Raising a lower bound a few operators at a time: two C–H σ bonds and one empty orbital of methylborane with its C–H5 bond stretched to 2.10 Å

Methylborane (CH₅B, SMILES CB), with its C–H5 bond stretched from 1.09 to 2.10 Å. Bond lengths in Å: C–H3 1.09. We keep 4 electrons in 5 atom-centred combinations of RHF/cc-pVDZ orbitals, and freeze the other 12. They are 1 = sp(C→H3), 2 = s(H3), 3 = sp(C→H5), 4 = s(H5), 5 = p(B).

Let a_p and b_p remove an up and a down electron from orbital p, and E_pq = a_p†a_q + b_p†b_q. Then H = Σ h_pq E_pq + ½ Σ (pq|rs) (E_pq E_rs − δ_qr E_ps) is defined by these rounded integrals, with h_pq = h_qp and (pq|rs) = (qp|rs) = (rs|pq). Any others are set to zero. That can drop small repulsion integrals, apart from their mean field, which we add to h. With that and the rounding, this H is only a model of the active space. Energies are in millihartree.
h11 = −1722, h22 = −1400, h33 = −1566, h44 = −1187, h55 = −775, h12 = −426, h13 = −83, h14 = −1, h15 = −50, h23 = 22, h24 = −10, h25 = −1, h34 = −66, h35 = −38, h45 = −1
(11|11) = 811, (11|22) = 501, (11|33) = 594, (11|44) = 246, (11|55) = 278, (22|22) = 806, (22|33) = 363, (22|44) = 194, (22|55) = 214, (33|33) = 623, (33|44) = 296, (33|55) = 275, (44|44) = 623, (44|55) = 169, (55|55) = 486
(12|12) = 16, (13|13) = 59, (15|15) = 2, (23|23) = 7, (34|34) = 8, (35|35) = 2
(11|12) = 5, (11|13) = 7, (11|15) = −6, (11|24) = −3, (11|34) = −30, (11|35) = −10, (22|12) = 28, (22|13) = −2, (22|14) = 2, (22|23) = −27, (22|24) = −8, (22|25) = −4, (22|34) = −9, (22|35) = −5, (33|12) = −14, (33|13) = 21, (33|15) = −5, (33|23) = 12, (33|34) = −20, (33|35) = −3, (44|12) = −2, (44|13) = 19, (44|15) = −2, (44|23) = 8, (44|24) = 2, (44|34) = −11, (44|35) = 2, (44|45) = −2, (55|12) = −3, (55|13) = −13, (55|23) = 3, (55|34) = −4, (55|35) = −4, (55|45) = −2
(12|23) = −4, (12|34) = 2, (13|14) = −6, (13|15) = −5, (13|34) = 3

E₀ is the lowest energy of this finite-basis H for 4 electrons with total spin 0. ⟨H⟩ is linear in the moments γ_pq = ⟨E_pq⟩ and Γ(pq|rs) = ⟨E_pq E_rs⟩ − δ_qr γ_ps, the spin-free one- and two-electron reduced density matrices (RDMs). As H is real, we can take the state to be real, with γ_pq = γ_qp and Γ(pq|rs) = Γ(rs|pq) = Γ(qp|sr). Minimizing ⟨H⟩ over all values of the moments that meet a chosen set of necessary conditions is a semidefinite program, and gives a lower bound (the variational 2-RDM method, or bootstrap).

Our operators are the excitations E_pq, the triplet excitations M_pq = √6 b_p†a_q, the singlet pairs S_pq = b_q a_p + b_p a_q, the triplet pairs T_pq = √6 a_q a_p, the hole pairs S† and T†, and c_p = √2 a_p and c†. The square roots only clear fractions. Averaging a state over all directions of its spin leaves γ and Γ unchanged, so we always do so, for trial states too. Then γ and Γ determine the averages of our operators' products. Normal ordering gives
⟨E_pq†E_rs⟩ = δ_pr γ_qs + Γ(qp|rs)
⟨M_pq†M_rs⟩ = 3δ_pr γ_qs − Γ(qp|rs) − 2Γ(qs|rp)
⟨S_pq†S_rs⟩ = Γ(pr|qs) + Γ(ps|qr)
⟨T_pq†T_rs⟩ = Γ(pr|qs) − Γ(ps|qr)

The N-representability conditions that we impose are:
- Sum rules, two for the number of electrons and one for the total spin: Σ γ_pp = 4, Σ_r Γ(pq|rr) = 3γ_pq and Σ_r Γ(pr|rq) = 0.
- Box bounds: 0 ≤ γ_pp ≤ 2, 0 ≤ Γ(pp|qq) ≤ 4, and any other γ is within ±1 and Γ within ±2.
- ⟨A†A⟩ ≥ 0 for each single operator A above.
- The square O†O has ⟨O†O⟩ ≥ 0 for every real combination O of the operators in a chosen basis, so that their moment matrix ⟨A†B⟩ is positive semidefinite. It has a block for each type of operator, and the constant 1 counts as type E. Complete blocks give the P (S, T), Q (S†, T†) and G (E, M) conditions.

This H is small enough to diagonalize, so we do that first. To make a trial state, we take the main kets of the exact lowest state, and optimize and round their amplitudes. This trial state, which we don't normalize, gives an upper bound. In its kets, pq creates the singlet pair a_p†b_q† + a_q†b_p†, and pp creates a_p†b_p†.
ψ = 200|12 34⟩ + 184|11 34⟩ + 144|22 34⟩ + 129|11 44⟩ + 119|12 44⟩ + 88|12 33⟩ + 78|11 33⟩ + 76|22 44⟩ + 69|22 33⟩ + 31|11 45⟩ + 29|12 45⟩ + 21|15 34⟩ + 21|25 34⟩ − 20|11 24⟩ + 20|22 45⟩ + 13|11 35⟩ + 13|12 35⟩ + 12|14 22⟩ + 11|15 44⟩ + 10|22 35⟩ + 9|13 24⟩ + 9|15 33⟩ + 9|25 33⟩ + 9|25 44⟩ − 7|33 44⟩ − 5|11 23⟩ − 5|24 33⟩ − 4|15 24⟩ + 3|13 45⟩ + 3|23 45⟩ + 2|13 22⟩ − 2|14 55⟩ − 2|24 55⟩
Its energy is U ≈ −4545.811, and its correlation energy, counted from the determinant of its most occupied natural orbitals, is 66. The orbitals hold 1.11, 0.88, 0.91, 1.07 and 0.03 electrons. By the gap we mean U minus the lower bound, and by a gain or loss a rise or fall of the lower bound. We also solve with complete blocks beforehand, and use that bound and E₀ to judge our progress and decide when to stop.

We start with these operators in the basis:
Complete blocks: S†, T†
The bound is then −5008.

At each step we look for single operators or small groups that would rule out the current minimizer, and shortlist them, mainly by cheap estimates that use ψ. We try each candidate by solving again, and keep the one that raises the bound most per operator. Those that we show or work through are picked afterwards: the winner, and a sample that favours large gains and violations. Choices are made before rounding, and ties or very near ties are broken arbitrarily. Gains, losses and computed bounds follow from the rounded gaps, so a very small gain or loss shows as zero. Moments, matrix entries, weights and other diagnostics are each rounded from unrounded values, so they can disagree in the last digits, or show as zero when small. Numbers are computed in floating point unless they are called proved. Proved bounds are rounded outwards, and the windows between them come from the printed numbers, as do percentages. By the minimizer we mean the optimal moments, taken near their analytic centre if they aren't unique.

The dual solution is a certificate: it writes ⟨H⟩ as the bound plus nonnegative terms, such as weighted squares. A term's slack is its value in ψ, so the slacks add up to the gap and show where the bound, or ψ, falls short. In a tight certificate, an operator's square can therefore have a large weight only if the operator nearly annihilates ψ. A certificate's split into squares isn't unique, so squares that we quote in different places can come from different splits. If a square averages to −v at the minimizer, forcing it up to zero should raise the bound by about kv²/2, where k is its stiffness. A new operator often gains more than that, since it allows other squares too. One extra solve gives the stiffness of every square: 1/k = gᵀ(∇²Φ)⁻¹g, where g is the gradient of that average with respect to the independent moments, and Φ = −μ Σ log det is the interior-point solver's barrier, summed over the blocks and scalar inequalities, at the central path's point with μ = gap/200.

Step 1. The gap is 462. We try 22 candidates, and show 12.
Slack in each block or other part of the certificate, leaving out any that rounds to zero: box bounds 52, single operators 127, S† 178, T† 105.
(a) The minimizer has Γ(12|22) = 0.74 (0.42 in ψ; coefficient 56 in ⟨H⟩, counting every term with this moment), Γ(22|22) = 0 (0.30 in ψ), Γ(11|22) = 0.24 and Γ(12|21) = 0.24. For O = S22 − 0.8 S12,
⟨O†O⟩ = 2Γ(22|22) + 0.64[Γ(11|22) + Γ(12|21)] − 3.2Γ(12|22) = 0.00 + 0.31 − 2.37 = −2.06, against 0.01 in ψ.
Adding S12 and S22 would give the enlarged matrix the lowest eigenvalue −1.3, whose eigenvector's square has stiffness 110, which suggests a gain of 93. They gain 78.
(b) The minimizer has Γ(12|44) = 0.47 (1.03 in ψ; coefficient −4 in ⟨H⟩), γ11 = 0.94, γ12 = 0.99, γ22 = 0.89, Γ(11|44) = 1.50, Γ(14|41) = −0.19, Γ(14|42) = −0.73, Γ(22|44) = 1.14 and Γ(24|42) = −0.13. For O = M41 − 0.9 M42,
⟨O†O⟩ = [3γ11 − 2Γ(11|44) − Γ(14|41)] + 0.81[3γ22 − 2Γ(22|44) − Γ(24|42)] − 1.8[3γ12 − 2Γ(12|44) − Γ(14|42)] = 0.01 + 0.42 − 4.97 = −4.54, against 0.08 in ψ.
Adding M41 and M42 would give eigenvalue −2.5 and stiffness 44, so we expect 138. They gain 114.
Gains from other candidates: E11 and E12 → 57; E11 and E44 → 41; E21 and E22 → 82; M14, M15 and M23 → 34; M23 and M24 → 50; M23, M24 and M25 → 51; M32 and M41 → 43; T12 and T15 → 38; T13, T23 and T45 → 49; T13 and T45 → 28.
We keep M41 and M42. The operator M41 − 1.1 M42 takes an electron from the antibonding combination of sp(C→H3) and s(H3), φ1 − 1.1φ2 (where φ_p is orbital p), which holds only 0.02 electrons. So its square averages to only 0.053 in ψ, against 1.5 for M41 alone. The new certificate has M41 in the square of M41 − 0.73 M42, with weight 46, and its cross terms with M41 supply −199 of the coefficient −852 of γ12 in ⟨H⟩.

Step 2. The gap is 348. We try 30 candidates, and show 6.
The off-diagonal moments that lower the minimizer's energy most, relative to ψ, are γ13 = 0.51 (0.03 in ψ; coefficient −166 in ⟨H⟩), γ15 = 0.67 (0.11 in ψ; coefficient −100 in ⟨H⟩) and γ35 = 0.49 (0.14 in ψ; coefficient −76 in ⟨H⟩).
Gains from some candidates: M13 → 3; M43 → 14; M43, M51 and M52 → 32; S11 and S22 → 27; T12 and T15 → 29; T13, T23 and T45 → 40.
A larger group can help where its members can't. So when progress is slow, we may also add many of a block's operators at once, and repeatedly drop those that the certificate needs least. Of the groups along the way that are small enough for one step (never over 14) and keep over 15% of the gain that the pruning starts with, we take the one that gains most per operator. Blocks that are hardly violated or lack fewer than four operators are left out. A dash means that the operators added gain too little to be worth pruning, or that pruning left no such group.
block | lowest eigenvalue if complete | missing operators | gain from all | group left by pruning | its gain | per operator
E | −4.8 | 26 | 337 | E11, E12, E13, E21, E22, E25, E31, E32, E33, E34, E35, E43, E44 | 280 | 22
M | −11 | 23 | 296 | M11, M12, M14, M24, M31, M32, M33, M34, M43 | 141 | 16
S | −2.7 | 15 | 269 | S11, S12, S13, S15, S22, S23, S33, S34, S35, S44 | 238 | 24
T | −2.8 | 10 | 146 | T12, T13, T14, T15, T23, T24 | 116 | 19
c | −0.80 | 5 | 74 | c1, c2, c3, c4, c5 | 74 | 15
We keep S11, S12, S13, S15, S22, S23, S33, S34, S35 and S44.

Step 3. The gap is 109.7. We try 24 candidates, and show 12.
Slack by part: single operators 3, S 15, S† 35, T† 57.
Terms with most slack, taking at most one from each block: the square of T13† + 0.78 T24† + 0.54 T23† + 0.25 T14† + … with weight 27 has 31; the square of S11† + 0.85 S13† − 0.79 S45† + 0.67 S12† + … with weight 12 has 10; the square of S13 − 0.52 S23 − 0.19 S15 + 0.13 S22 + … with weight 82 has 8.
(a) The minimizer has Γ(34|35) = 0.32 (0.05 in ψ; coefficient 0 in ⟨H⟩), Γ(33|33) = 0.07, Γ(44|55) = 0.06 and Γ(45|54) = 0.06. For O = S33 − S45,
⟨O†O⟩ = 2Γ(33|33) + [Γ(44|55) + Γ(45|54)] − 4Γ(34|35) = 0.14 + 0.12 − 1.28 = −1.02, against 0.13 in ψ.
Adding S45 would give eigenvalue −0.85 and stiffness 31, so we expect 11. It gains 12.7.
(b) The minimizer has Γ(15|25) = 0.95 (0.00 in ψ; coefficient 0 in ⟨H⟩), Γ(25|25) = −0.72 (0.00 in ψ; coefficient 0 in ⟨H⟩), Γ(11|22) = 0.62, Γ(12|21) = 0.62, Γ(12|22) = 0.37, Γ(22|22) = 0.22 and Γ(55|55) = 0. For O = S55 − 0.7 S12 + 0.7 S22,
⟨O†O⟩ = 2Γ(55|55) + 0.49[Γ(11|22) + Γ(12|21)] + 0.98Γ(22|22) − 2.8Γ(15|25) + 2.8Γ(25|25) − 1.96Γ(12|22) = 0.00 + 0.61 + 0.22 − 2.66 − 2.02 − 0.73 = −4.58, against 0.04 in ψ.
Adding S55 would give eigenvalue −3.1 and stiffness 1.1, so we expect 5.3. It gains 6.6.
(c) The minimizer has Γ(11|33) = 0.30 (0.99 in ψ), Γ(13|31) = −0.04 (−0.52 in ψ; coefficient 59 in ⟨H⟩), Γ(12|33) = 0.91, Γ(13|32) = −0.53, Γ(22|33) = 1.33 and Γ(23|32) = −0.78. For O = T13 − 0.6 T23,
⟨O†O⟩ = [Γ(11|33) − Γ(13|31)] + 0.36[Γ(22|33) − Γ(23|32)] − 1.2[Γ(12|33) − Γ(13|32)] = 0.34 + 0.76 − 1.73 = −0.63, against 0.35 in ψ.
Adding T13 and T23 would give eigenvalue −0.47 and stiffness 160, so we expect 18. They gain 17.9.
Gains from other candidates: E22 and E33 → 13.7; E23, E25 and E52 → 4.5; M12 → 0.2; M15 → 0.9; M31 → 5.0; M35 → 0.3; M45 → 1.1; S14 → 10.4; S25 → 7.5.
We keep S45, which takes a singlet pair from s(H5) and p(B). Since S45 takes an electron from the nearly empty p(B), it nearly annihilates ψ, and its square averages to only 0.041 there. The new certificate has S45 in the square of S33 − 0.92 S35 − 0.8 S45 + 0.4 S13 + …, with weight 10.

Step 4. The gap is 97.0. We try 22 candidates, and show 9.
Off the diagonal, the energy is lowered most by γ15 = 0.28 (0.11 in ψ; coefficient −100 in ⟨H⟩), Γ(13|44) = −0.31 (0.03 in ψ; coefficient 38 in ⟨H⟩) and Γ(13|55) = 0.42 (−0.01 in ψ; coefficient −26 in ⟨H⟩).
The minimizer has Γ(22|33) = 1.35 (0.82 in ψ), γ22 = 0.88, γ33 = 0.91, Γ(22|22) = 0.22 and Γ(33|33) = 0.09. For O = E22 − E33,
⟨O†O⟩ = [γ22 + Γ(22|22)] + [γ33 + Γ(33|33)] − 2Γ(22|33) = 1.10 + 1.00 − 2.70 = −0.60, against 0.60 in ψ.
Adding E22 and E33 would give eigenvalue −0.30 and stiffness 310, so we expect 14. They gain 13.0.
Other candidates:
add | lowest eigenvector of the enlarged matrix | eigenvalue −v | eigenvector's square in ψ | k | kv²/2 | gain
M25, M51, M52 | 0.6 M25 + 0.5 M51 − 0.5 M52 − 0.2 M41 + … | −3.3 | 0.11 | 0.40 | 2.2 | 2.5
M31 | 0.9 M41 + 0.4 M31 − 0.4 M42 | −0.34 | 0.15 | 40 | 2.3 | 2.4
M45 | 0.6 M45 − 0.6 M41 + 0.4 M42 | −0.49 | 0.060 | 1.8 | 0.2 | 0.1
M51 | 0.7 M41 − 0.6 M42 − 0.4 M51 | −0.56 | 0.64 | 5.3 | 0.8 | 0.7
S25 | 0.7 S25 − 0.4 S11 + 0.4 S12 − 0.3 S22 + … | −0.78 | 0.017 | 16 | 4.9 | 7.9
S55 | 0.7 S55 − 0.4 S12 + 0.3 S22 + 0.3 S11 + … | −2.9 | 0.02 | 1.2 | 5.0 | 4.7
T13, T14, T23 | 0.9 T13 − 0.3 T23 − 0.3 T14 | −0.73 | 0.20 | 74 | 20 | 26.7
T13, T23 | 0.9 T13 − 0.5 T23 | −0.45 | 0.28 | 150 | 15 | 17.0
We keep T13, T14 and T23. The operator T14 − 1.1 T13 takes an electron from the antibonding combination of s(H5) and sp(C→H5), φ4 − 1.1φ3, which holds only 0.17 electrons. So its square averages to only 0.60 in ψ, against 1.8 for T14 alone. The new certificate has T14 in the square of T13 − 0.61 T23 − 0.1 T14, with weight 58, and its cross terms with T14 supply −12 of the coefficient −60 of Γ(11|34) in ⟨H⟩.

Step 5. The gap is 70.3. We try 26 candidates, and show 10.
(a) The minimizer has Γ(24|44) = 0.23 (−0.03 in ψ; coefficient 4 in ⟨H⟩), Γ(22|44) = 0.48 (0.92 in ψ), Γ(23|44) = −0.03, Γ(24|42) = −0.16, Γ(24|43) = −0.14, Γ(33|44) = 0.76, Γ(34|43) = 0.76, Γ(34|44) = 0.41 and Γ(44|44) = 0.22. For O = S44 − 0.8 S24 − 0.5 S34,
⟨O†O⟩ = 2Γ(44|44) + 0.64[Γ(22|44) + Γ(24|42)] + 0.25[Γ(33|44) + Γ(34|43)] − 3.2Γ(24|44) − 2Γ(34|44) + 0.8[Γ(23|44) + Γ(24|43)] = 0.44 + 0.20 + 0.38 − 0.74 − 0.82 − 0.14 = −0.68, against 0.32 in ψ.
Adding S24 would give eigenvalue −0.60 and stiffness 25, so we expect 4.5. It gains 7.6.
(b) The minimizer has Γ(22|33) = 1.20 (0.82 in ψ), γ22 = 0.88, γ33 = 0.91, Γ(22|22) = 0.23 and Γ(33|33) = 0.12. For O = E22 − E33,
⟨O†O⟩ = [γ22 + Γ(22|22)] + [γ33 + Γ(33|33)] − 2Γ(22|33) = 1.11 + 1.03 − 2.40 = −0.26, against 0.60 in ψ.
Adding E22 and E33 would give eigenvalue −0.13 and stiffness 310, so we expect 2.6. They gain 3.0.
(c) The minimizer has Γ(15|25) = 0.82 (0.00 in ψ; coefficient 0 in ⟨H⟩), Γ(25|25) = −0.69 (0.00 in ψ; coefficient 0 in ⟨H⟩), Γ(11|22) = 0.64, Γ(12|21) = 0.64, Γ(12|22) = 0.38 and Γ(55|55) = 0. For O = S55 − 0.7 S12 + 0.7 S22,
⟨O†O⟩ = 2Γ(55|55) + 0.49[Γ(11|22) + Γ(12|21)] + 0.98Γ(22|22) − 2.8Γ(15|25) + 2.8Γ(25|25) − 1.96Γ(12|22) = 0.00 + 0.63 + 0.23 − 2.30 − 1.93 − 0.74 = −4.11, against 0.04 in ψ.
Adding S55 would give eigenvalue −3.0 and stiffness 1.3, so we expect 5.9. It gains 3.9.
Gains from other candidates: E24 and E55 → 3.5; E25 and E45 → 5.0; M25, M51 and M52 → 2.1; M55 → 1.2; S14 → 6.7; S25 → 6.6; T34 → 6.2.
We keep S24, which takes a singlet pair from s(H3) and s(H5).

Step 6. The gap is 62.7. We try 24 candidates.
Off the diagonal, the energy is lowered most by Γ(13|44) = −0.27 (0.03 in ψ; coefficient 38 in ⟨H⟩), Γ(13|55) = 0.41 (−0.01 in ψ; coefficient −26 in ⟨H⟩) and γ15 = 0.20 (0.11 in ψ; coefficient −100 in ⟨H⟩).
As a check, we then solve for each operator not yet in block M, with these gains: M11 → 0.0; M12 → 0.0; M13 → 0.0; M14 → 0.0; M15 → 0.0; M21 → 0.0; M22 → 0.0; M23 → 0.0; M24 → 0.0; M25 → 0.0; M31 → 0.0; M32 → 0.1; M33 → 0.0; M34 → 0.0; M35 → 0.0; M43 → 0.9; M44 → 0.0; M45 → 0.1; M51 → 0.0; M52 → 0.0; M53 → 0.0; M54 → 0.0; M55 → 0.0.
And for each not yet in block S: S14 → 2.7; S25 → 5.6; S55 → 3.8.
And for each not yet in block T: T12 → 2.0; T15 → 1.2; T24 → 3.8; T25 → 2.1; T34 → 2.9; T35 → 1.7; T45 → 0.6.
The best of these is also the best of our candidates. We keep S25, which takes a singlet pair from s(H3) and p(B). To see why S25 and S11 go together, note that S25|25 34⟩ = S11|11 34⟩ and S25|23 45⟩ = −0.5 S11|11 34⟩. In ψ, |25 34⟩, |23 45⟩ and |11 34⟩ have amplitudes 21, 3 and 184, so they cancel in S25 − 0.11 S11. Its square averages to 0.0068 in ψ, against 0.018 for S25 alone. The new certificate has S25 in the square of S25 + 0.21 S35 − 0.2 S11 − 0.07 S23 + …, with weight 39, and its cross terms with S25 supply −5.3 of the coefficient −10 of Γ(22|35) in ⟨H⟩.

Step 7. The gap is 57.1. We try 23 candidates, and show 7.
Slack by part: single operators 1, S 10, S† 12, T 14, T† 20.
Terms with most slack: the square of T13† + 0.61 T23† − 0.33 T34† + 0.18 T12† + … with weight 40 has 14; the square of T13 − 0.62 T23 − 0.1 T14 with weight 62 has 14.
The minimizer has Γ(25|54) = 0.36 (0.01 in ψ; coefficient 0 in ⟨H⟩), γ55 = 0.08, Γ(25|52) = −0.08 and Γ(45|54) = 0.01. For O = E25 − 0.9 E45,
⟨O†O⟩ = [γ55 + Γ(25|52)] + 0.81[γ55 + Γ(45|54)] − 1.8Γ(25|54) = 0.00 + 0.07 − 0.65 = −0.58, against 0.043 in ψ.
Adding E25 and E45 would give eigenvalue −0.31 and stiffness 67, so we expect 3.2. They gain 3.5.
Other candidates:
add | eigenvector | −v | in ψ | k | kv²/2 | gain
M43 | 0.7 M41 − 0.5 M42 − 0.5 M43 | −0.13 | 0.20 | 120 | 1.0 | 1.1
S55 | 0.7 S55 − 0.3 S12 − 0.3 S34 + 0.3 S22 + … | −1.8 | 0.01 | 0.76 | 1.2 | 2.8
T24 | 0.7 T24 − 0.4 T23 + 0.4 T13 − 0.3 T14 | −0.44 | 0.22 | 21 | 2.0 | 3.5
T24, T45 | 0.6 T45 + 0.6 T24 − 0.3 T14 + 0.2 T13 + … | −1.2 | 0.05 | 3.9 | 2.8 | 5.8
T34 | 0.7 T34 − 0.6 T13 + 0.3 T23 + 0.2 T14 | −0.58 | 0.056 | 18 | 3.0 | 4.0
T35 | 0.7 T35 + 0.5 T13 − 0.4 T23 + 0.1 T14 | −1.1 | 0.06 | 1.5 | 0.9 | 1.8
We keep T34, which takes a triplet pair from sp(C→H5) and s(H5).

Step 8. The gap is 53.1. We try 23 candidates, and show 12.
(a) The minimizer has Γ(12|53) = 0.25 (0.14 in ψ; coefficient 0 in ⟨H⟩), Γ(15|51) = 0.030 (−0.01 in ψ; coefficient 2 in ⟨H⟩), Γ(13|52) = −0.12 (−0.06 in ψ; coefficient 0 in ⟨H⟩), Γ(11|55) = 0.030, Γ(22|33) = 1.17 and Γ(23|32) = −0.59. For O = T15 − 0.2 T23,
⟨O†O⟩ = [Γ(11|55) − Γ(15|51)] + 0.04[Γ(22|33) − Γ(23|32)] − 0.4[Γ(12|53) − Γ(13|52)] = 0.000 + 0.070 − 0.148 = −0.078, against 0.0016 in ψ.
Adding T15 would give eigenvalue −0.10 and stiffness 10, so we expect 0.1. It gains 0.3.
(b) The minimizer has Γ(25|34) = −0.35 (0.07 in ψ; coefficient 0 in ⟨H⟩) and Γ(24|35) = 0.35 (−0.04 in ψ; coefficient 0 in ⟨H⟩). For A = T45, B = T13 and C = T23,
⟨A†A⟩ = Γ(44|55) − Γ(45|54) = 0.04
⟨A†B⟩ = Γ(14|35) − Γ(15|34) = −0.53, ⟨B†B⟩ = Γ(11|33) − Γ(13|31) = 0.98
⟨A†C⟩ = Γ(24|35) − Γ(25|34) = 0.70, ⟨B†C⟩ = Γ(12|33) − Γ(13|32) = 1.31, ⟨C†C⟩ = Γ(22|33) − Γ(23|32) = 1.76
So O = A + 0.8B − 0.7C has ⟨O†O⟩ = −1.8, against 0.05 in ψ.
Adding T45 would give eigenvalue −0.84 and stiffness 3.8, so we expect 1.3. It gains 2.1.
(c) The minimizer has Γ(25|25) = −0.39 (0.00 in ψ; coefficient 0 in ⟨H⟩), Γ(15|25) = 0.39 (0.00 in ψ; coefficient 0 in ⟨H⟩), Γ(11|22) = 0.64, Γ(12|21) = 0.64, Γ(12|22) = 0.38, Γ(22|22) = 0.22 and Γ(55|55) = 0. For O = S55 + 0.8 S22 − 0.6 S12,
⟨O†O⟩ = 2Γ(55|55) + 1.28Γ(22|22) + 0.36[Γ(11|22) + Γ(12|21)] + 3.2Γ(25|25) − 2.4Γ(15|25) − 1.92Γ(12|22) = 0.00 + 0.28 + 0.46 − 1.25 − 0.94 − 0.73 = −2.18, against less than 0.01 in ψ.
Adding S55 would give eigenvalue −1.7 and stiffness 0.75, so we expect 1.1. It gains 2.3.
Gains from other candidates: E11, E21 and E44 → 6.1; E15 and E35 → 1.7; E22 and E33 → 1.2; M32 → 0.1; M35 → 0.6; M35, M53 and M54 → 0.8; T12 → 3.7; T24 → 4.1; T35 → 2.1.
We keep T24, which takes a triplet pair from s(H3) and s(H5). The operator T24 − 0.9 T14 takes an electron from the antibonding combination of s(H3) and sp(C→H3), φ2 − 0.9φ1, which holds only 0.02 electrons. So its square averages to only 0.052 in ψ, against 1.4 for T24 alone. The new certificate has T24 in the square of T24 − 0.62 T14 − 0.17 T34 + 0.08 T13 + …, with weight 14, and its cross terms with T24 supply 2.3 of the coefficient 4 of Γ(12|34) in ⟨H⟩.

Step 9. The gap is 49.0. We try 35 candidates, and show 9.
(a) The minimizer has Γ(14|45) = 0.44 (−0.06 in ψ; coefficient 0 in ⟨H⟩) and Γ(24|45) = −0.50 (−0.07 in ψ; coefficient 0 in ⟨H⟩). For A = E45, B = E41 and C = E42,
⟨A†A⟩ = γ55 + Γ(45|54) = 0.07
⟨A†B⟩ = γ15 + Γ(14|45) = 0.59, ⟨B†B⟩ = γ11 + Γ(14|41) = 0.34
⟨A†C⟩ = γ25 + Γ(24|45) = −0.42, ⟨B†C⟩ = γ12 + Γ(14|42) = 0.47, ⟨C†C⟩ = γ22 + Γ(24|42) = 0.62
So O = A − 0.9B + 0.6C has ⟨O†O⟩ = −1.5, against 0.07 in ψ.
Adding E41, E42 and E45 would give eigenvalue −0.70 and stiffness 16, so we expect 3.9. They gain 3.1.
(b) The minimizer has Γ(11|23) = −0.26 (−0.07 in ψ; coefficient 0 in ⟨H⟩) and Γ(13|22) = −0.15 (0.05 in ψ; coefficient −4 in ⟨H⟩). For A = T12, B = T13 and C = T23,
⟨A†A⟩ = Γ(11|22) − Γ(12|21) = 0
⟨A†B⟩ = Γ(11|23) − Γ(12|31) = −0.45, ⟨B†B⟩ = Γ(11|33) − Γ(13|31) = 1.00
⟨A†C⟩ = Γ(12|23) − Γ(13|22) = 0.25, ⟨B†C⟩ = Γ(12|33) − Γ(13|32) = 1.31, ⟨C†C⟩ = Γ(22|33) − Γ(23|32) = 1.74
So O = A + 0.8B − 0.6C has ⟨O†O⟩ = −1.0, against 0.08 in ψ.
Adding T12 would give eigenvalue −0.64 and stiffness 22, so we expect 4.5. It gains 4.5.
(c) The minimizer has Γ(15|33) = 0.56 (0.10 in ψ; coefficient −10 in ⟨H⟩), Γ(13|35) = −0.47 (−0.04 in ψ; coefficient 0 in ⟨H⟩), Γ(11|33) = 0.66, Γ(13|31) = −0.33, Γ(33|55) = 0.03 and Γ(35|53) = 0.00. For O = T35 + 0.6 T13,
⟨O†O⟩ = [Γ(33|55) − Γ(35|53)] + 0.36[Γ(11|33) − Γ(13|31)] + 1.2[Γ(13|35) − Γ(15|33)] = 0.03 + 0.36 − 1.24 = −0.85, against 0.39 in ψ.
Adding T35 would give eigenvalue −1.3 and stiffness 6.8, so we expect 5.7. It gains 3.3.
Gains from other candidates: E32 and E35 → 1.9; M45 → 1.3; M51 → 0.2; S55 → 2.3; T25 → 0.2; T45 → 3.1.
We keep T12, which takes a triplet pair from sp(C→H3) and s(H3). The new certificate has T12 in the square of T12 + 0.12 T13 + 0.03 T34 − 0.02 T14 + …, with weight 78, and its cross terms with T12 supply −3.1 of the coefficient −6 of Γ(11|24) in ⟨H⟩.

Step 10. The gap is 44.5. We try 34 candidates, and show 6.
Off the diagonal, the energy is lowered most by Γ(15|33) = 0.59 (0.10 in ψ; coefficient −10 in ⟨H⟩), γ15 = 0.142 (0.113 in ψ; coefficient −100 in ⟨H⟩), Γ(12|22) = 0.382 (0.415 in ψ; coefficient 56 in ⟨H⟩) and Γ(13|44) = −0.02 (0.03 in ψ; coefficient 38 in ⟨H⟩).
add | eigenvector | −v | in ψ | k | kv²/2 | gain
M45 | 0.7 M45 − 0.6 M41 + 0.4 M42 | −0.57 | 0.030 | 7.0 | 1.1 | 1.4
M51 | 0.8 M41 − 0.6 M42 − 0.1 M51 | −0.073 | 0.17 | 44 | 0.1 | 0.2
S55 | 0.7 S55 − 0.3 S34 − 0.3 S12 + 0.3 S22 + … | −2.0 | 0.02 | 0.78 | 1.6 | 2.2
T25 | 0.7 T25 − 0.5 T24 + 0.4 T14 − 0.3 T13 + … | −0.29 | 0.060 | 3.7 | 0.2 | 0.1
T35 | 0.7 T35 + 0.6 T13 − 0.4 T23 − 0.05 T14 + … | −1.4 | 0.03 | 7.2 | 7.1 | 3.8
T45 | 0.7 T45 + 0.6 T24 − 0.3 T14 − 0.2 T23 + … | −1.5 | 0.03 | 8.8 | 10 | 3.4
We keep T35, which takes a triplet pair from sp(C→H5) and p(B). Since T35 takes an electron from the nearly empty p(B), it nearly annihilates ψ, and its square averages to only 0.014 there. The new certificate has T35 in the square of T35 + 0.33 T13 − 0.1 T12 − 0.06 T23 + …, with weight 6.7, and its cross terms with T35 supply −4.4 of the coefficient −10 of Γ(15|33) in ⟨H⟩.

Step 11. The gap is 40.7. We try 22 candidates, and show 11.
Slack by part: S 7.6, S† 11.2, T 12.2, T† 9.7.
Terms with most slack: the square of T13 − 0.68 T23 − 0.14 T14 + 0.13 T12 + … with weight 57 has 11; the square of T13† + 0.67 T23† − 0.24 T12† + 0.12 T34† + … with weight 50 has 8.
(a) The minimizer has Γ(25|25) = −0.47 (0.00 in ψ; coefficient 0 in ⟨H⟩), Γ(15|25) = 0.52 (0.00 in ψ; coefficient 0 in ⟨H⟩), Γ(11|22) = 0.65, Γ(12|21) = 0.64, Γ(12|22) = 0.38, Γ(22|22) = 0.23 and Γ(55|55) = 0. For O = S55 + 0.8 S22 − 0.6 S12,
⟨O†O⟩ = 2Γ(55|55) + 1.28Γ(22|22) + 0.36[Γ(11|22) + Γ(12|21)] + 3.2Γ(25|25) − 2.4Γ(15|25) − 1.92Γ(12|22) = 0.00 + 0.29 + 0.46 − 1.50 − 1.25 − 0.73 = −2.73, against less than 0.01 in ψ.
Adding S55 would give eigenvalue −2.2 and stiffness 0.82, so we expect 2.0. It gains 2.4.
(b) The minimizer has Γ(35|45) = 0.64 (0.00 in ψ; coefficient 0 in ⟨H⟩), γ44 = 1.05, γ55 = 0.04, Γ(33|55) = 0.03, Γ(35|53) = 0.00, Γ(44|55) = 0.03 and Γ(45|54) = 0.01. For O = M35 + 0.5 M54,
⟨O†O⟩ = [3γ55 − 2Γ(33|55) − Γ(35|53)] + 0.25[3γ44 − 2Γ(44|55) − Γ(45|54)] − 3Γ(35|45) = 0.06 + 0.77 − 1.92 = −1.09, against 0.85 in ψ.
Adding M35 and M54 would give eigenvalue −0.88 and stiffness 0.55, so we expect 0.2. They gain 0.3, and separately they gain 0.0 and 0.0.
(c) The minimizer has Γ(13|52) = 0.16 (−0.06 in ψ; coefficient 0 in ⟨H⟩) and Γ(12|53) = −0.04 (0.14 in ψ; coefficient 0 in ⟨H⟩). For A = T15, B = T13 and C = T23,
⟨A†A⟩ = Γ(11|55) − Γ(15|51) = 0.03
⟨A†B⟩ = Γ(11|35) − Γ(13|51) = 0.48, ⟨B†B⟩ = Γ(11|33) − Γ(13|31) = 1.03
⟨A†C⟩ = Γ(12|53) − Γ(13|52) = −0.20, ⟨B†C⟩ = Γ(12|33) − Γ(13|32) = 1.32, ⟨C†C⟩ = Γ(22|33) − Γ(23|32) = 1.71
So O = A − 0.8B + 0.6C has ⟨O†O⟩ = −1.0, against 0.04 in ψ.
Adding T15 would give eigenvalue −0.54 and stiffness 1.1, so we expect 0.2. It gains 0.6.
Gains from other candidates: E11 and E44 → 0.4; E15, E51 and E52 → 0.2; E25, E51 and E52 → 0.3; E25 and E52 → 0.2; E45, E53 and E54 → 0.3; M35, M53 and M54 → 0.3; M45 and M53 → 0.3; T25 → 0.3.
We keep S55, which takes a singlet pair from p(B). The new certificate has S55 in the square of S55 + 0.08 S25 − 0.07 S35 + …, with weight 107.

Step 12. The gap is 38.3. We try 22 candidates, and show 12.
(a) The minimizer has Γ(22|44) = 0.60 (0.92 in ψ). For A = S24, B = S45 and C = S14,
⟨A†A⟩ = Γ(22|44) + Γ(24|42) = 0.31
⟨A†B⟩ = Γ(24|45) + Γ(25|44) = −0.032, ⟨B†B⟩ = Γ(44|55) + Γ(45|54) = 0.05
⟨A†C⟩ = Γ(12|44) + Γ(14|42) = 0.48, ⟨B†C⟩ = Γ(14|45) + Γ(15|44) = 0.08, ⟨C†C⟩ = Γ(11|44) + Γ(14|41) = 0.72
So O = A + 0.8B − 0.7C has ⟨O†O⟩ = −0.12, against 0.038 in ψ.
Adding S14 would give eigenvalue −0.083 and stiffness 160, so we expect 0.6. It gains 1.4.
(b) The minimizer has Γ(22|33) = 1.13 (0.82 in ψ) and Γ(11|33) = 0.70 (0.99 in ψ). For A = E33, B = E22, C = E12 and D = E11,
⟨A†A⟩ = γ33 + Γ(33|33) = 1.08
⟨A†B⟩ = Γ(22|33) = 1.13, ⟨B†B⟩ = γ22 + Γ(22|22) = 1.11
⟨A†C⟩ = Γ(12|33) = 0.89, ⟨B†C⟩ = Γ(12|22) = 0.38, ⟨C†C⟩ = γ22 + Γ(12|21) = 1.53
⟨A†D⟩ = Γ(11|33) = 0.70, ⟨B†D⟩ = Γ(11|22) = 0.65, ⟨C†D⟩ = γ12 + Γ(11|12) = 1.47, ⟨D†D⟩ = γ11 + Γ(11|11) = 1.56
So O = A − 0.9B − 0.8C + 0.6D has ⟨O†O⟩ = −0.66, against 0.35 in ψ.
Adding E11, E12, E22 and E33 would give eigenvalue −0.24 and stiffness 530, so we expect 15. They gain 17.9.
Gains from other candidates: E11 and E44 → 0.3; E21, E22 and E33 → 10.9; M21, M22 and M25 → 0.4; M21, M22 and M45 → 0.0; M31 and M45 → 0.0; M33 and M45 → 0.1; M43 and M45 → 0.1; T15 → 0.5; T25 → 0.2; T45 → 0.2.
We keep E11, E12, E22 and E33. The operator E11 − 1.1 E12 takes an electron from the antibonding combination of sp(C→H3) and s(H3), φ1 − 1.1φ2, which holds only 0.02 electrons. So its square averages to only 0.057 in ψ, against 1.6 for E11 alone. The new certificate has E11 in the square of E12 − 0.87 E11 + 0.48 E22 − 0.47 E33, with weight 86, and its cross terms with E11 supply −150 of the coefficient −852 of γ12 in ⟨H⟩.

Step 13. The gap is 20.42. We try 33 candidates, and show 10.
Terms with most slack: the square of E12 − 0.87 E11 + 0.48 E22 − 0.47 E33 with weight 86 has 7; the square of S13† + 0.89 S23† − 0.64 S12† − 0.45 S22† + … with weight 59 has 1.9; the square of T13† + 0.85 T23† − 0.31 T12† − 0.24 T14† + … with weight 22 has 1.9.
(a) The minimizer has Γ(25|34) = 0.31 (0.07 in ψ; coefficient 0 in ⟨H⟩) and Γ(15|34) = −0.15 (0.08 in ψ; coefficient 0 in ⟨H⟩). For A = M35, B = M41 and C = M42,
⟨A†A⟩ = 3γ55 − 2Γ(33|55) − Γ(35|53) = 0.08
⟨A†B⟩ = −Γ(14|35) − 2Γ(15|34) = 0.12, ⟨B†B⟩ = 3γ11 − 2Γ(11|44) − Γ(14|41) = 1.36
⟨A†C⟩ = −Γ(24|35) − 2Γ(25|34) = −0.32, ⟨B†C⟩ = 3γ12 − 2Γ(12|44) − Γ(14|42) = 1.33, ⟨C†C⟩ = 3γ22 − 2Γ(22|44) − Γ(24|42) = 1.43
So O = A − 0.7B + 0.7C has ⟨O†O⟩ = −0.47, against 0.12 in ψ.
Adding M35 would give eigenvalue −0.24 and stiffness 7.7, so we expect 0.22. It gains 0.17.
(b) The minimizer has Γ(11|22) = 0.63 (0.58 in ψ) and Γ(11|11) = 0.47 (0.53 in ψ). For A = E22, B = E11, C = E12 and D = E21,
⟨A†A⟩ = γ22 + Γ(22|22) = 1.1486
⟨A†B⟩ = Γ(11|22) = 0.6263, ⟨B†B⟩ = γ11 + Γ(11|11) = 1.5717
⟨A†C⟩ = Γ(12|22) = 0.4032, ⟨B†C⟩ = γ12 + Γ(11|12) = 1.4877, ⟨C†C⟩ = γ22 + Γ(12|21) = 1.503
⟨A†D⟩ = γ12 + Γ(12|22) = 1.3529, ⟨B†D⟩ = Γ(11|12) = 0.5380, ⟨C†D⟩ = Γ(12|12) = 0.3493, ⟨D†D⟩ = γ11 + Γ(12|21) = 1.713
So O = A − 0.95B + 0.8C − 0.66D has ⟨O†O⟩ = −0.011, against 0.027 in ψ.
Adding E21 would give eigenvalue −0.035 and stiffness 13000, so we expect 8.0. It gains 7.40.
Gains from other candidates: E15 → 0.17; E43 → 0.43; E55 → 0.21; M25, M34 and M43 → 0.21; M25 and M43 → 0.06; S14 → 1.31; T15 → 1.02; T45 → 1.58.
We keep E21, which moves an electron from sp(C→H3) to s(H3). The operator E21 − 1.1 E22 takes an electron from the antibonding combination of sp(C→H3) and s(H3), φ1 − 1.1φ2, which holds only 0.02 electrons. So its square averages to only 0.067 in ψ, against 1.7 for E21 alone. The new certificate has E21 in the square of E22 + 0.83 E12 − 0.77 E11 − 0.58 E21 + …, with weight 123, and its cross terms with E21 supply −142 of the coefficient −852 of γ12 in ⟨H⟩.

Step 14. The gap is 13.02. We try 32 candidates, and show 6.
Terms with most slack: the square of T13† + 0.91 T23† − 0.52 T12† − 0.36 T14† + … with weight 12 has 1.6; the square of S13† + 0.84 S23† − 0.2 S44† + 0.17 S35† + … with weight 57 has 1.5.
Off the diagonal, the energy is lowered most by γ15 = 0.17 (0.11 in ψ; coefficient −100 in ⟨H⟩), Γ(11|34) = 0.97 (0.91 in ψ; coefficient −60 in ⟨H⟩) and γ13 = 0.045 (0.033 in ψ; coefficient −166 in ⟨H⟩).
add | eigenvector | −v | in ψ | k | kv²/2 | gain
E34 | 0.6 E22 + 0.5 E12 − 0.4 E11 + 0.2 E34 + … | −0.020 | 0.013 | 2600 | 0.52 | 1.23
E53 | 0.6 E12 − 0.5 E11 + 0.5 E22 − 0.3 E53 + … | −0.075 | 0.068 | 180 | 0.51 | 1.01
E55 | 0.6 E22 − 0.4 E55 − 0.4 E21 + 0.3 E12 + … | −0.010 | 0.0086 | 3200 | 0.16 | 0.38
S14 | 0.5 S14 − 0.5 S45 − 0.4 S24 + 0.3 S15 + … | −0.074 | 0.0092 | 83 | 0.23 | 1.67
T15 | 0.7 T15 + 0.5 T13 − 0.4 T23 − 0.2 T14 + … | −0.23 | 0.040 | 1.5 | 0.04 | 0.77
T45 | 0.7 T45 + 0.4 T34 − 0.4 T13 + 0.3 T23 + … | −0.30 | 0.012 | 2.6 | 0.12 | 1.52
We keep S14, which takes a singlet pair from sp(C→H3) and s(H5). The new certificate has S14 in the square of S13 − 0.68 S23 + 0.65 S45 − 0.38 S14 + …, with weight 44, and its cross terms with S14 supply −33 of the coefficient −60 of Γ(11|34) in ⟨H⟩.

Step 15. The gap is 11.35. We try 31 candidates, and show 6.
add | eigenvector | −v | in ψ | k | kv²/2 | gain
E34 | 0.6 E22 + 0.5 E12 − 0.4 E11 + 0.2 E34 + … | −0.017 | 0.011 | 3000 | 0.43 | 1.03
E53 | 0.6 E12 − 0.5 E11 + 0.5 E22 − 0.3 E53 + … | −0.070 | 0.063 | 190 | 0.47 | 0.94
E55 | 0.6 E22 − 0.4 E55 − 0.4 E21 + 0.3 E12 + … | −0.010 | 0.0087 | 3500 | 0.18 | 0.36
M34, M35 | 0.7 M35 + 0.5 M42 − 0.4 M41 − 0.2 M34 | −0.10 | 0.016 | 6.7 | 0.03 | 0.03
T15 | 0.7 T15 + 0.5 T13 − 0.4 T23 − 0.2 T14 + … | −0.21 | 0.042 | 1.2 | 0.03 | 0.45
T45 | 0.7 T45 − 0.4 T13 + 0.4 T23 + 0.3 T34 + … | −0.32 | 0.013 | 1.9 | 0.10 | 1.41
We keep T45, which takes a triplet pair from s(H5) and p(B). Note that T45|25 34⟩ = −T14|12 34⟩. These kets have amplitudes 21 and 200 in ψ, so they cancel in T45 + 0.1 T14. Its square averages to 0.00057 in ψ, against 0.019 for T45 alone. The new certificate has T45 in the square of T45 + 0.08 T35 + 0.04 T14 + 0.03 T24 + …, with weight 86.

Step 16. The gap is 9.94. We try 29 candidates, and show 9.
add | eigenvector | −v | in ψ | k | kv²/2 | gain
E34 | 0.6 E22 + 0.4 E12 − 0.4 E33 + 0.2 E34 + … | −0.021 | 0.013 | 3200 | 0.71 | 1.37
E35 | 0.8 E35 − 0.4 E22 + 0.4 E11 − 0.3 E12 + … | −0.046 | 0.029 | 3.3 | <0.01 | 0.20
E43 | 0.6 E11 − 0.5 E22 − 0.4 E12 − 0.1 E43 + … | −0.0071 | 0.0079 | 4300 | 0.11 | 0.32
E44 | 0.7 E11 + 0.4 E21 − 0.4 E44 − 0.4 E12 + … | −0.010 | 0.0094 | 3600 | 0.18 | 0.31
E53 | 0.6 E22 + 0.5 E12 − 0.4 E11 − 0.3 E53 + … | −0.071 | 0.058 | 220 | 0.55 | 1.08
M11, M12, M53 | 0.8 M12 − 0.6 M11 − 0.09 M53 − 0.08 M42 + … | −0.014 | 0.029 | 1100 | 0.11 | 0.08
M15, M23 | M15 + 0.2 M23 + 0.1 M41 − 0.1 M42 | −0.0050 | 0.031 | 73 | <0.01 | 0.00
T15 | 0.8 T15 + 0.4 T13 − 0.4 T14 − 0.2 T12 + … | −0.12 | 0.10 | 1.8 | 0.01 | 0.45
T25 | 0.8 T25 − 0.4 T13 + 0.3 T14 − 0.2 T23 + … | −0.18 | 0.086 | 5.7 | 0.09 | 0.90
We keep E34, which moves an electron from s(H5) to sp(C→H5). The new certificate has E34 in the square of E22 + 0.86 E12 − 0.8 E11 + 0.05 E34 + …, with weight 126, and its cross terms with E34 supply −11 of the coefficient −60 of Γ(11|34) in ⟨H⟩.

Step 17. The gap is 8.57. We try 28 candidates, and show 9.
Slack by part: single operators 0.3, E 0.6, S 2.3, S† 2.3, T 1.6, T† 1.5.
Terms with most slack: the square of S13† + 0.81 S23† − 0.36 S14† − 0.3 S24† + … with weight 59 has 1.5; the square of T12† − 0.84 T23† − 0.76 T13† − 0.17 T24† + … with weight 14 has 1.2.
Off the diagonal, the energy is lowered most by γ15 = 0.143 (0.113 in ψ; coefficient −100 in ⟨H⟩), Γ(13|31) = −0.556 (−0.523 in ψ; coefficient 59 in ⟨H⟩) and γ13 = 0.044 (0.033 in ψ; coefficient −166 in ⟨H⟩).
add | eigenvector | −v | in ψ | k | kv²/2 | gain
E13, E15, E24 | 0.7 E15 − 0.6 E13 − 0.3 E24 + 0.08 E21 + … | −0.11 | 0.026 | 23 | 0.14 | 0.66
E25 | 0.9 E25 + 0.3 E12 − 0.2 E33 − 0.2 E11 + … | −0.024 | 0.018 | 2600 | 0.75 | 0.55
E43 | 0.6 E11 − 0.5 E22 + 0.4 E21 − 0.2 E43 + … | −0.0076 | 0.0069 | 3300 | 0.10 | 0.24
E44 | 0.7 E11 − 0.4 E44 + 0.4 E21 − 0.3 E12 + … | −0.012 | 0.010 | 4200 | 0.30 | 0.39
E53 | 0.6 E22 + 0.5 E12 − 0.4 E11 − 0.3 E53 + … | −0.073 | 0.058 | 190 | 0.51 | 1.00
E55 | 0.6 E22 − 0.4 E55 − 0.4 E21 + 0.4 E12 + … | −0.0090 | 0.0074 | 4800 | 0.19 | 0.30
M11, M12, M53 | 0.8 M12 − 0.6 M11 − 0.09 M53 − 0.08 M42 + … | −0.019 | 0.030 | 1000 | 0.18 | 0.18
T15 | 0.9 T15 − 0.4 T14 − 0.2 T12 + 0.2 T23 + … | −0.13 | 0.11 | 7.9 | 0.07 | 0.62
T25 | 0.8 T25 + 0.3 T14 − 0.3 T23 − 0.3 T13 + … | −0.21 | 0.087 | 8.3 | 0.18 | 0.96
We keep E53, which moves an electron from sp(C→H5) to p(B).

With 32 operators added, the bound is −4553.38 and the gap is 7.57. We stop here to keep the program small.

To judge what completing one block would gain, we can add up kv²/2 over the negative eigenvectors that it would have at the last minimizer:
block | lowest eigenvalue | Σ kv²/2 | gain
E | −0.21 | 1.8 | 3.98
M | −0.22 | 1.5 | 3.12
T | −0.40 | 0.47 | 1.27
Completing every block, which gives all of P, Q and G, would leave a gap of 1.700. Adding the T1 and T2 conditions as well, ⟨O†O + OO†⟩ ≥ 0 for every cubic O, would leave 0.247.

To see which of the first 16 choices still matter, we take each out of the final basis in turn:
operators | gain when added | loss if removed now
M41, M42 | 114 | 0.00
S11, S12, S13, S15, S22, S23, S33, S34, S35, S44 | 238 | 115.5
S45 | 12.7 | 2.37
T13, T14, T23 | 26.7 | 7.78
S24 | 7.6 | 0.79
S25 | 5.6 | 2.96
T34 | 4.0 | 5.02
T24 | 4.1 | 1.46
T12 | 4.5 | 5.25
T35 | 3.8 | 0.88
S55 | 2.4 | 2.80
E11, E12, E22, E33 | 17.9 | 29.1
E21 | 7.40 | 7.26
S14 | 1.67 | 1.18
T45 | 1.41 | 1.65
E34 | 1.37 | 1.29

The sum-of-squares certificate for the conditions that we chose, rounded to rational numbers and verified in exact arithmetic, proves E₀ ≥ −4553.39. These are some of its main squares:
weight | operator | slack
134 | E22 + 0.86 E12 − 0.81 E11 − 0.6 E21 + … | 0.5
85 | S44 − 0.59 S34 − 0.06 S33 − 0.03 S35 + … | 0.5
75 | S12† + 0.69 S11† + 0.57 S22† − 0.15 S23† + … | 0.4
66 | S33 − 0.45 S34 + 0.15 S11 − 0.09 S12 + … | 0.1
60 | S13† + 0.79 S23† − 0.25 S14† − 0.18 S24† + … | 1.3
59 | S44† + 0.52 S34† + 0.12 S33† + 0.09 S45† + … | 0.1

With the trial state, we have proved −4553.39 ≤ E₀ ≤ −4545.81, a window of 7.58, or 11% of ψ's correlation energy. Our earlier diagonalization gave E₀ ≈ −4546.06, so the lower bound is off by 7.33 and the upper by 0.25.